A wire network of nine cells at flux 1/3 per square

· · 1 1 2 · ·
3 4 5 6 7 8 9
· 4 · · · · ·

Equal digits mark the unit squares of one cell, and thin wires follow the cells' outlines. With f = 1/3 flux quanta per square, bound the lowest eigenvalue λ of (−i d/ds − a)², where a is the vector potential along a wire and junctions are Kirchhoff. In a superconductor, λ sets the Little–Parks shift of Tc.

Bounds are rounded outwards (lower ones down, upper ones up). Percentages come from the printed bounds.

From the picture's lower left corner, the junctions are at A(4, 3), B(1, 2), C(2, 2), D(3, 2), E(4, 2), F(5, 2), G(6, 2), H(1, 1), I(2, 1), J(3, 1), K(4, 1), L(5, 1), M(6, 1). A ring of length P whose flux is δ from an integer costs at least (2πδ/P)². Share out each wire's kinetic energy among rings:

cells enclosed | wires | P | flux | level | share | share×level ≥
1 | AC AE CD DE | 6 | 2/3 | π²/81 | 2/3 | 0.0812
2 | AE AF EF | 4 | 1/3 | π²/36 | 1/3 | 0.0913
3 | BH BH′ | 4 | 1/3 | π²/36 | 1/3 | 0.0913
4 | BC BH CI HI | 6 | 2/3 | π²/81 | 2/3 | 0.0812
5 | CD CI DJ IJ | 4 | 1/3 | π²/36 | 1/3 | 0.0913
6 | DE DJ EK JK | 4 | 1/3 | π²/36 | 1/3 | 0.0913
7 | EF EK FL KL | 4 | 1/3 | π²/36 | 1/3 | 0.0913
8 | FG FL GM LM | 4 | 1/3 | π²/36 | 1/3 | 0.0913
9 | GM GM′ | 4 | 1/3 | π²/36 | 1/3 | 0.0913
1, 2, 3, 4, 5, 6 | AC AF BC BH′ EF EK HI IJ JK | 16 | 8/3 | π²/576 | 1/3 | 0.0057

No wire's shares may exceed 1 in all, and each wire collects share×level from every ring through it. The phase θ is for later.

wire | cells beside it | ℓ | θ = 2πf∫x dy | share used | cost per probability
AC | 1 | 3 | −4π/3 | 1 | 0.0812 + 0.0057 = 0.0869
AE | 1, 2 | 1 | −8π/3 | 1 | 0.0812 + 0.0913 = 0.1725
AF | 2 | 2 | −10π/3 | 2/3 | 0.0913 + 0.0057 = 0.0970
BC | 4 | 1 | 0 | 1 | 0.0812 + 0.0057 = 0.0869
BH | 3, 4 | 1 | −2π/3 | 1 | 0.0913 + 0.0812 = 0.1725
BH′ | 3 | 3 | 0 | 2/3 | 0.0913 + 0.0057 = 0.0970
CD | 1, 5 | 1 | 0 | 1 | 0.0812 + 0.0913 = 0.1725
CI | 4, 5 | 1 | −4π/3 | 1 | 0.0812 + 0.0913 = 0.1725
DE | 1, 6 | 1 | 0 | 1 | 0.0812 + 0.0913 = 0.1725
DJ | 5, 6 | 1 | −2π | 2/3 | 0.0913 + 0.0913 = 0.1826
EF | 2, 7 | 1 | 0 | 1 | 0.0913 + 0.0913 + 0.0057 = 0.1883
EK | 6, 7 | 1 | −8π/3 | 1 | 0.0913 + 0.0913 + 0.0057 = 0.1883
FG | 8 | 1 | 0 | 1/3 | 0.0913
FL | 7, 8 | 1 | −10π/3 | 2/3 | 0.0913 + 0.0913 = 0.1826
GM | 8, 9 | 1 | −4π | 2/3 | 0.0913 + 0.0913 = 0.1826
GM′ | 9 | 3 | −14π/3 | 1/3 | 0.0913
HI | 4 | 3 | 2π/3 | 1 | 0.0812 + 0.0057 = 0.0869
IJ | 5 | 1 | 0 | 2/3 | 0.0913 + 0.0057 = 0.0970
JK | 6 | 1 | 0 | 2/3 | 0.0913 + 0.0057 = 0.0970
KL | 7 | 1 | 0 | 1/3 | 0.0913
LM | 8 | 1 | 0 | 1/3 | 0.0913

The cheapest wire bounds the whole, so λ ≥ 0.0869, set by AC, BC and HI. From above, London's trial state has constant modulus. If its phase winds (1, 0, 0, 1, 0, 0, 1, 0, 0) times around the cells, its loop currents 2πj obey Kirchhoff's equations, with lengths as resistances and winding − flux as the source:

6j₁ − j₂ − j₅ − j₆ = 1 − 2/3
−j₁ + 4j₂ − j₇ = −1/3
4j₃ − j₄ = −1/3
−j₃ + 6j₄ − j₅ = 1 − 2/3
−j₁ − j₄ + 4j₅ − j₆ = −1/3
−j₁ − j₅ + 4j₆ − j₇ = −1/3
−j₂ − j₆ + 4j₇ − j₈ = 1 − 1/3
−j₇ + 4j₈ − j₉ = −1/3
−j₈ + 4j₉ = −1/3

Thus j ≈ (0.0207, −0.0490, −0.0763, 0.0280, −0.0890, −0.0713, 0.1166, −0.0800, −0.1033), and Σj×(right side) ≈ 0.2503. Times 4π², over the total length 30, this gives λ ≤ 0.3294. The windings (1, 0, 0, 1, 0, 0, 0, 1, 0) give the next-lowest value, 0.3877.

Solving on each wire gives an exact count. The levels below k² number Σ⌊kℓ/π⌋ plus the negative pivots of the Hermitian matrix with diagonal Σ cot kℓ and off-diagonals −Σexp(iθ)/sin kℓ.

Here every kℓ is below π, so only the pivots count.

k | pivots, A to M | count
0.4688 | 2.87, 4.11, 4.54, 4.84, 5.19, 5.30, 3.19, 1.11, 1.44, 0.922, 1.46, 1.88, 0.131 | 0
0.4689 | 2.87, 4.11, 4.54, 4.84, 5.19, 5.30, 3.19, 1.10, 1.44, 0.914, 1.43, 1.81, −0.011 | 1

The count gives 0.219773 ≤ λ ≤ 0.219868. The rings reach 40% of that upper bound, and London's exceeds it by 50%.

The three methods at this and other fields:

flux f | rings' bound, best shares | λ | London's bound | windings
1/16 | 0.0185 | 0.0334 to 0.0335 | 0.0340 | (0, 0, 0, 0, 0, 0, 0, 0, 0)
1/8 | 0.0609 | 0.124 to 0.125 | 0.136 | (0, 0, 0, 0, 0, 0, 0, 0, 0)
3/16 | 0.0993 | 0.199 to 0.200 | 0.230 | (1, 0, 0, 0, 0, 0, 0, 0, 0)
1/4 | 0.116 | 0.222 to 0.223 | 0.285 | (1, 0, 0, 1, 0, 0, 0, 0, 0)
1/3 | 0.0896 | 0.219773 to 0.219868 | 0.330 | (1, 0, 0, 1, 0, 0, 1, 0, 0)
3/8 | 0.0875 | 0.231 to 0.232 | 0.373 | (1, 0, 0, 1, 0, 0, 1, 0, 0)
1/2 | 0.145 | 0.249 to 0.250 | 0.443 | (1, 0, 0, 1, 1, 0, 1, 0, 1)